Positive kernels for the spin-½ chain with Heisenberg couplings 1/r⁴ and short-range Heisenberg bonds

Each site n ∈ ℤ has a spin Sₙ of length ½ (ħ = 1), and

H = Σₙ Σᵣ J(r) Sₙ·Sₙ₊ᵣ + Σₙ [0.5 Sₙ·Sₙ₊₁],

with J(r) = 1/r⁴ for every r ≥ 1. Bound the ground-state energy per site, e, with no cut-off on the range.

Bounds are rounded outwards (lower ones down, upper ones up), and each term of a lower bound, such as the self-energy, is rounded down. Gaps and percentages come from the printed numbers.

For a block of ℓ adjacent spins with total spin T, let Q(ℓ) = T² ≥ 0. Summed over positions, it holds each pair at distance r < ℓ with weight 2(ℓ − r), and each Sₙ² with weight ℓ. Since J = 1, 1/16, 1/81, 1/256, 1/625, 1/1296, … is convex, the numbers a(ℓ) = [J(ℓ − 1) − 2J(ℓ) + J(ℓ + 1)]/2 are positive: a(4) ≈ 0.00307, a(5) ≈ 0.000739, a(6) ≈ 0.000237, a(7) ≈ 0.0000914, …. Per site, the sum of a(ℓ)Q(ℓ) over ℓ ≥ 4 is ½G(0) Sₙ² + Σᵣ G(r) Sₙ·Sₙ₊ᵣ, where G equals J for r ≥ 3 and continues inwards along a straight line, G(2) = 431/20736, G(1) = 101/3456 and G(0) = 781/20736. G is called a positive kernel because this operator is nonnegative. Odd blocks have half-integer spin and Q ≥ 3/4, so it is even at least (3/4)[a(5) + a(7) + …] ≥ 0.0006.

Taking that operator out of H leaves J − G = 3355/3456 at r = 1 and 865/20736 at r = 2, the short-range terms, and the self-energy −(781/41472) Sₙ² = −781/55296. Apart from that constant, this is the sum of the translates of

K = (5083/6912) (S₁·S₂ + S₂·S₃) + (865/20736) S₁·S₃,

and so at least K's lowest level per site. The sectors of K begin at −60131/82944 ≈ −0.7250 for total spin ½ (2 multiplets) and 31363/82944 ≈ 0.378 for 3/2 (1). So e ≥ −0.725 − 0.0142 + 0.0006 = −0.7386.

A matrix-product state of bond dimension 24, with blocks of over 49 spins bounded piecewise by Cauchy–Schwarz, gives e ≤ −0.654. It has ⟨Q(4)⟩ = 0.77, ⟨Q(5)⟩ = 0.90, ⟨Q(6)⟩ = 0.85, ⟨Q(7)⟩ = 0.94 and ⟨Q(12)⟩ = 0.98. Its Σ a(ℓ)[⟨Q(ℓ)⟩ − min Q(ℓ)] over 4 ≤ ℓ ≤ 49 is 0.0027, which is 3% of the gap from −0.654 down to −0.7386.

Using only blocks with ℓ ≥ 6 gives G(0), …, G(4) ≈ 0.00574, 0.00491, 0.00409, 0.00326, 0.00243, so J − G ≈ 0.9951, 0.0584, 0.0091, 0.0015. Sharing each remaining term unevenly among its copies on five spins gives

K = 0.25 S₁·S₂ + 0.49755 S₂·S₃ + 0.49755 S₃·S₄ + 0.25 S₄·S₅ + 0.0584 S₂·S₄ + 0.00455 S₁·S₄ + 0.00455 S₂·S₅ + 0.0015 S₁·S₅.

The sectors of K begin at −0.6882 for total spin ½, −0.413 for 3/2 and 15641/40000 ≈ 0.391 for 5/2. So e ≥ −0.6882 − 0.0022 (self-energy) − 0.0001 (rounding of the couplings) = −0.6905, leaving out the odd blocks' gain of about 0.00009.

Below, couplings that fit in a cluster are bounded by minimizing over density matrices with equal left and right marginals. The longer ones are each set to their least value, −0.75 J(r), or absorbed in a kernel that equals J at those distances. It is the straight line, or an optimized one that may hold any squares of weighted sums of 25 adjacent spins and reweight the odd blocks. A gap is the distance to −0.654 as a fraction of |e| ≈ 0.654.

spins | ΣJ beyond the cluster | bond by bond | gap | straight line | gap | optimized | gap | its time
3 | 0.020 | −0.750 | 15% | −0.7385 | 13% | −0.7384 | 13% | 0.1 s
4 | 0.0075 | −0.747 | 14% | −0.7385 | 13% | −0.7384 | 13% | 0.2 s
5 | 0.0036 | −0.693 | 6.0% | −0.6902 | 5.5% | −0.6902 | 5.5% | 0.2 s
6 | 0.0020 | −0.693 | 6.0% | −0.6902 | 5.5% | −0.6902 | 5.5% | 0.2 s
7 | 0.0012 | −0.676 | 3.4% | −0.675 | 3.2% | −0.675 | 3.2% | 0.5 s
8 | 0.00078 | −0.676 | 3.4% | −0.675 | 3.2% | −0.675 | 3.2% | 0.3 s
9 | 0.00054 | −0.668 | 2.1% | −0.668 | 2.1% | −0.668 | 2.1% | 0.7 s
10 | 0.00039 | −0.668 | 2.1% | −0.668 | 2.1% | −0.668 | 2.1% | 6 s

Altogether −0.668 ≤ e ≤ −0.654. The lower bound comes from the table's optimized entry for nine spins, by a separate certificate that is not printed. On ten spins the treatment of the far bonds hardly matters. The kernels there, and the uncertified means of Sₙ·Sₙ₊ᵣ, are:

r | J | straight-line G | optimized G | mean with the optimized G | in the trial state
0 | – | 0.00042 | 0.00060 | – | –
1 | 1.0 | 0.00039 | 0.00056 | −0.452 | −0.443
2 | 0.063 | 0.00035 | 0.00053 | 0.188 | 0.180
3 | 0.012 | 0.00032 | 0.00048 | −0.170 | −0.147
4 | 0.0039 | 0.00029 | 0.00043 | 0.127 | 0.101
5 | 0.0016 | 0.00026 | 0.00037 | −0.138 | −0.090
6 | 0.00077 | 0.00023 | 0.00032 | 0.127 | 0.071
7 | 0.00042 | 0.00020 | 0.00026 | −0.170 | −0.065
8 | 0.00024 | 0.00016 | 0.00020 | 0.188 | 0.055
9 | 0.00015 | 0.00013 | 0.00016 | −0.452 | −0.051